Bose–Bose mixture on the rhombic chain at filling 1/2 + 1/2

Each site of the infinite rhombic chain (each hub A is linked to the next through two B sites in parallel) holds any number of bosons a and b, with n = n_a + n_b. An A site (1/3 of all) has 4 neighbours, and a B site has 2 neighbours.
H = −Σ_⟨ij⟩ K_ij + Σ u_i, with K_ij = a_i†a_j + b_i†b_j + h.c. and u = 15n_a(n_a − 1) + 15n_b(n_b − 1) + 15n_a n_b.
Bound e, the lowest energy per site at mean density ⟨n_a⟩ = 1/2 and ⟨n_b⟩ = 1/2.

Bounds and percentage ranges are rounded outwards (lower ends down, upper ends up). Gaps and other percentages come from the printed numbers.

Anderson's bound writes H as a sum of overlapping cluster Hamiltonians h, each at least its lowest level. A chemical potential handles the density: replacing u by v = u − 8n shifts e by −8. Each h conserves N = Σ n, so small N can be diagonalized (levels at or near the minimum are rounded down, to certified floors). For the tail of large N, h is bounded by a sum of one-site floors, since ±K_ij ≤ n_i + n_j, and minimizing over the composition gives u ≥ (45/4)n² − 15n.
A bond, from A to B, has h = −K₁₂ + ¼v₁ + ½v₂. On |0, ab⟩, |b, a⟩, |a, b⟩, |ab, 0⟩ it is [−1/2, −1, −1, 0; −1, −6, 0, −1; −1, 0, −6, −1; 0, −1, −1, −1/4]. For N = 0…3 the lowest levels, with their (N_a, N_b), are 0, −4.414 (1, 0), −6.6389 (1, 1), −5.111 (2, 1). For whole n the floor is 2.8125n² − 6.75n ≥ 5n − 12.25 on A and 5.625n² − 12.5n ≥ 5n − 12.5 on B, so h ≥ 5N − 24.75, which is at least −4.75 from N = 4 on. So e ≥ 8 + 4/3 × (−6.6389) ≥ −0.852.

For the star of bonds around an A site, let h be 0.92u − 6.3n at the centre, plus the mean of 0.94u − 4.74n − 2.84K over its 4 neighbours. For N = 0…9 the lowest levels, with their (N_a, N_b), are 0, −6.668 (1, 0), −8.499 (1, 1), −9.881 (2, 1), −11.045 (2, 2), −11.8582 (3, 2), −10.127 (3, 3), −7.992 (4, 3), −5.62 (4, 4), −2.63 (5, 4). For whole n the floor is 10.35n² − 22.94n ≥ 6n − 18.59 on the centre and 2.64375n² − 5.42n ≥ 6n − 12.265 on each of 4 tips, so h ≥ 6N − 67.65, which is at least −7.65 from N = 10 on.
For the star of bonds around a B site, let h be 0.53u − 3.92n at the centre, plus the mean of 0.04u + 0.005n − 0.58K over its 2 neighbours. For N = 0…8 the lowest levels, with their (N_a, N_b), are 0, −3.962 (1, 0), −4.077 (1, 1), −4.0791 (2, 1), −3.859 (2, 2), −3.497 (3, 2), −2.805 (3, 3), −1.903 (4, 3), −0.818 (4, 4). For whole n the floor is 5.9625n² − 12.45n ≥ 1.05n − 7.5375 on the centre and 0.225n² − 0.5875n ≥ 1.05n − 2.95 on each of 2 tips, so h ≥ 1.05N − 13.4375, which is at least −3.9875 from N = 9 on.
The stars add up to H with u replaced by u − 6.29n, so e ≥ 6.29 + 1/3 × (−11.8582) + 2/3 × (−4.0791) ≥ −0.383.

Trial states bound e from above. The best Gutzwiller product of one-site states that was found has n = 1. On-site energy 0 and hopping 0 give e ≤ 0.000. Products of clusters of 2 and 1 sites, holding 1/4 of the bonds, give −0.087. A pair gas starts from n = 1 everywhere, each boson in the same superposition, with energy 0. Exciting a bond to the normalized first-order correction to its two sites costs Δ = 18, with matrix element τ = 0.6√10. Let ψ be the square root of a distribution that excites disjoint bonds with weight y² each, y = 0.1. As ψ ≥ 0 and no off-diagonal element of H is positive, other hops can be dropped, and a bond that is excited with probability w adds at most w(Δ − 2τ/y). The monomer–dimer recursion gives w ≥ 0.009526. With 4/3 bonds per site that adds at most −0.253, so e ≤ −0.253. Matrix-product states of bond dimension 2, 4, 8 and 12 give −0.122, −0.258, −0.278 and −0.284.

In the table, a cluster's bonds first have equal weights within a class, each with its share of its ends. Then each u, n_a, n_b and bond gets its own weight. The chemical potential is optimized for every entry. Sectors up to the listed N (lower for a row's smaller clusters) are certified one by one, on symmetric states, which hold the lowest level by Perron–Frobenius. Gaps from the reweighted bounds to −0.284 are relative to T = 0.584, the size of the hopping energy in the matrix-product state.
clusters | sites | N ≤ | states in the largest sector | e ≥ (equal) | e ≥ (reweighted) | gap | seconds
bonds | 2 | 18 | 100 | −0.852 | −0.852 | 97% | 1
pairs of adjacent bonds | 3, 3 | 7 | 78 | −0.539 | −0.484 | 34% | 0.8
4-rings | 4 | 8 | 349 | −0.426 | −0.426 | 24% | 0.7
stars | 5, 3 | 12 | 2524 | −0.428 | −0.383 | 17% | 6

Once averaged over the lattice's symmetries, a state has the same ⟨n⟩, ⟨u⟩ and ⟨K⟩ throughout each class, and reweighting exploits that. The optimum of the equally weighted stars has these uncertified averages:
part | averages | its best share of the class's u or K
α: 1 A site of degree 4 | ⟨n⟩ = 1.00, ⟨u⟩ = 0.74 | 0.92
β: 4 B sites of degree 1 | ⟨n⟩ = 1.00, ⟨u⟩ = 0.24 | 0.47
4 bonds α–β | ⟨K⟩ = 0.60 | 0.71
γ: 1 B site of degree 2 | ⟨n⟩ = 1.00, ⟨u⟩ = 0.53 | 0.53
δ: 2 A sites of degree 1 | ⟨n⟩ = 1.00, ⟨u⟩ = 0.40 | 0.08
2 bonds γ–δ | ⟨K⟩ = 0.74 | 0.29
After reweighting, ⟨u⟩ = 0.68 on A sites, ⟨u⟩ = 0.31 on B sites and ⟨K⟩ = 0.61 on bonds. Leaving the weights of n, of u or of the bonds unoptimized gives −0.403, −0.423 or −0.383. With all weights free, also making equivalent sites agree on every P(n) up to n = 4 gives −0.377. Thus −0.377 ≤ e ≤ −0.284, and the Gutzwiller bound is too high by 48% to 65% of T.

With the hopping scaled by s, using reweighted 4-rings:
s | e ≥ | Gutzwiller e ≤
1/4 | −0.026 | 0.000
1/2 | −0.104 | 0.000
3/4 | −0.236 | 0.000
5/4 | −0.675 | −0.018
3/2 | −0.981 | −0.160
2 | −1.741 | −0.708
As e is concave in s, the true hopping energy at s = 1 is at least (−0.981 + 0.284)/0.5 = −1.394 and at most (−0.284 + 0.104)/0.5 = −0.36.